The ground-state spin of Cu₈Mn₅ as a 13-site fragment of the face-centred cubic lattice

Sites 1, 3, 4, 6, 8, 9, 11, 12 are Cu²⁺ (s = 1/2); sites 2, 5, 7, 10, 13 are Mn²⁺ (s = 5/2). H = Σ J Sᵢ·Sⱼ over 28 bonds (model values, cm⁻¹):
J = 20 on 2–3, 2–6, 3–5, 3–7, 5–8, 6–7, 6–10, 7–8, 7–11, 8–13, 10–11, 11–13
J = 10 on 1–3, 1–6, 3–4, 3–6, 3–8, 4–8, 6–9, 6–11, 8–11, 8–12, 9–11, 11–12
J = 1 on 2–7, 5–7, 7–10, 7–13
Without diagonalizing, which total spin from 1/2 to 33/2 has the least energy E(S)? M is the total Sᶻ.

Bounds are rounded outwards (lower ones down, upper ones up). Differences and the percentage come from the printed bounds.

Lieb–Mattis fails on the loop 1–3–6–1, with its 3 antiferromagnetic bonds. A best collinear state turns 3, 6, 8, 11 down and frustrates 2–7, 3–6, 3–8, 5–7, 6–11, 7–10, 7–13, 8–11, for an energy −355 + 2×35 = −285 and |M| = 25/2. A matrix-product state certifies E(25/2) ≤ −323.35. Any sector with a lower bound above that is out.

Split H − 169M into solvable pieces and their symmetry images, whose minima add up to a lower bound. S(A) sums the spins on the sites A, and a ⊗ b → c gives the sizes of two spins and of their sum. M′ is a piece's own M:
  0.75 S₂·S₃ − 2.25M′ is least at 5/2 ⊗ 1/2 → 2: 0.75×(−1.75) − 2.25×2 = −5.8125; likewise S₂·S₆, S₃·S₅, S₅·S₈, S₆·S₁₀, S₈·S₁₃, S₁₀·S₁₁ and S₁₁·S₁₃
  −5.5 S₂·S₇ is least at 5/2 ⊗ 5/2 → 5: 5.5×(−6.25) = −34.375; likewise S₅·S₇, S₇·S₁₀ and S₇·S₁₃
  6.75 S₃·S(2,5) − 37M′ is least at 1/2 ⊗ 5 → 9/2: 6.75×(−3) − 37×(9/2) = −186.75; likewise S₆·S(2,10), S₈·S(5,13) and S₁₁·S(10,13)
  4 S₃·S(1,2,4) − 16M′ is least at 1/2 ⊗ 7/2 → 3: 4×(−2.25) − 16×3 = −57 [8 images]
  2 S₃·S(1,2,4,5) − 13M′ is least at 1/2 ⊗ 6 → 11/2: 2×(−3.5) − 13×(11/2) = −78.5; likewise S₆·S(1,2,9,10), S₈·S(4,5,12,13) and S₁₁·S(9,10,12,13)
  1.75 S(3,6,7)² − 8.75M′ is least at spin 3/2: 1.75×3.75 − 8.75×(3/2) = −6.5625; likewise S(3,7,8)², S(6,7,11)² and S(7,8,11)²
  3.25 S(2,3,6,7)² − 32.5M′ is least at spin 4: 3.25×20 − 32.5×4 = −65; likewise S(3,5,7,8)², S(6,7,10,11)² and S(7,8,11,13)²
Bonds in several pieces get their full J: 2×4 + 2 = 10 on 1–3; 6.75 + 6.5 + 4 + 2 + 0.75 = 20 on 2–3; 6.5 − 5.5 = 1 on 2–7; 6.5 + 3.5 = 10 on 3–6; 2×6.5 + 2×3.5 = 20 on 3–7 (and bonds equivalent by symmetry). The pieces' fields total 4×16 + 2×13 = 90 on 1, 4, 9, 12; 2×37 + 32.5 + 2×16 + 2×13 + 2×2.25 = 169 on 2, 5, 10, 13; 37 + 2×32.5 + 2×16 + 13 + 2×8.75 + 2×2.25 = 169 on 3, 6, 8, 11; 4×32.5 + 4×8.75 = 165 on 7. The field missing on single spins costs at most 4×79×(1/2) + 4×(5/2) = 168. Subtract the squares' s(s+1) terms, 318.75. The sum is −8×5.8125 − 4×34.375 − 4×186.75 − 8×57 − 4×78.5 − 4×6.5625 − 4×65 − 168 − 318.75 = −2474, so at M = S, E(S) ≥ −2474 + 169S. That reaches −323.35 at S ≈ 12.73, and excludes S ≥ 27/2.

A moment bound minimizes ⟨H⟩ requiring only ⟨O†O⟩ ≥ 0 for spin polynomials O of a given degree (at degree 3, scalars and vectors on connected sites), and that S² acts as S(S+1) in the moments used. Optimality adds two facts about a sector's lowest state: ⟨[H, Sᵢ·Sⱼ×Sₖ]⟩ = 0, and ⟨[O, [H, O]]⟩ ≥ 0 for O = Σ c Sᵢ·Sⱼ. Certified bounds on E(S) (costs are for S = 25/2), with a dash where one wasn't run:
S | multiplets | degree 1 (16 moments, <0.1 s) ≥ | degree 2 (374, 0.5 s) ≥ | + optimality (374, 1 s) ≥ | + degree 3 (2548, 17 s) ≥ | trial ≤
1/2 | 9994 | −383.72 | −224.88 | – | – | –
3/2 | 18,552 | −400.57 | −233.71 | – | – | –
5/2 | 24,508 | −417.03 | −241.72 | – | – | –
7/2 | 27,256 | −433.59 | −249.26 | – | – | –
9/2 | 26,890 | −450.31 | −257.06 | – | – | –
11/2 | 24,064 | −467.14 | −265.12 | – | – | –
13/2 | 19,707 | −484.03 | −273.42 | – | – | –
15/2 | 14,788 | −500.91 | −281.90 | – | – | –
17/2 | 10,146 | −517.68 | −290.50 | – | – | –
19/2 | 6340 | −534.24 | −299.04 | – | – | –
21/2 | 3579 | −550.52 | −307.45 | – | – | –
23/2 | 1792 | −566.51 | −315.51 | −315.45 | −315.00 | −314.88
25/2 | 769 | −582.21 | −323.46 | −323.42 | −323.36 | −323.35
27/2 | 268 | −597.66 | −172.96 | −172.42 | −170.31 | −170.29
The spins not listed are already excluded.

Degree 1 removes none; degree 2 removes S = 1/2 to 23/2. E(25/2) is enclosed to 0.01 cm⁻¹ (0.0031% of 323.35). So the ground state has S = 25/2, as the collinear state suggests. The lowest level of another spin lies between −315 + 323.35 = 8.35 and −314.88 + 323.36 = 8.48 cm⁻¹ higher.

Uncertified mean ⟨Sᶻᵢ⟩ at M = S = 25/2 in the last relaxation (trial state in brackets): 0.50 (0.50) on {1,4,9,12}, 2.46 (2.46) on {2,5,10,13}, −0.44 (−0.44) on {3,6,8,11}, 2.43 (2.43) on {7}. Over all sites they add up to M, apart from rounding.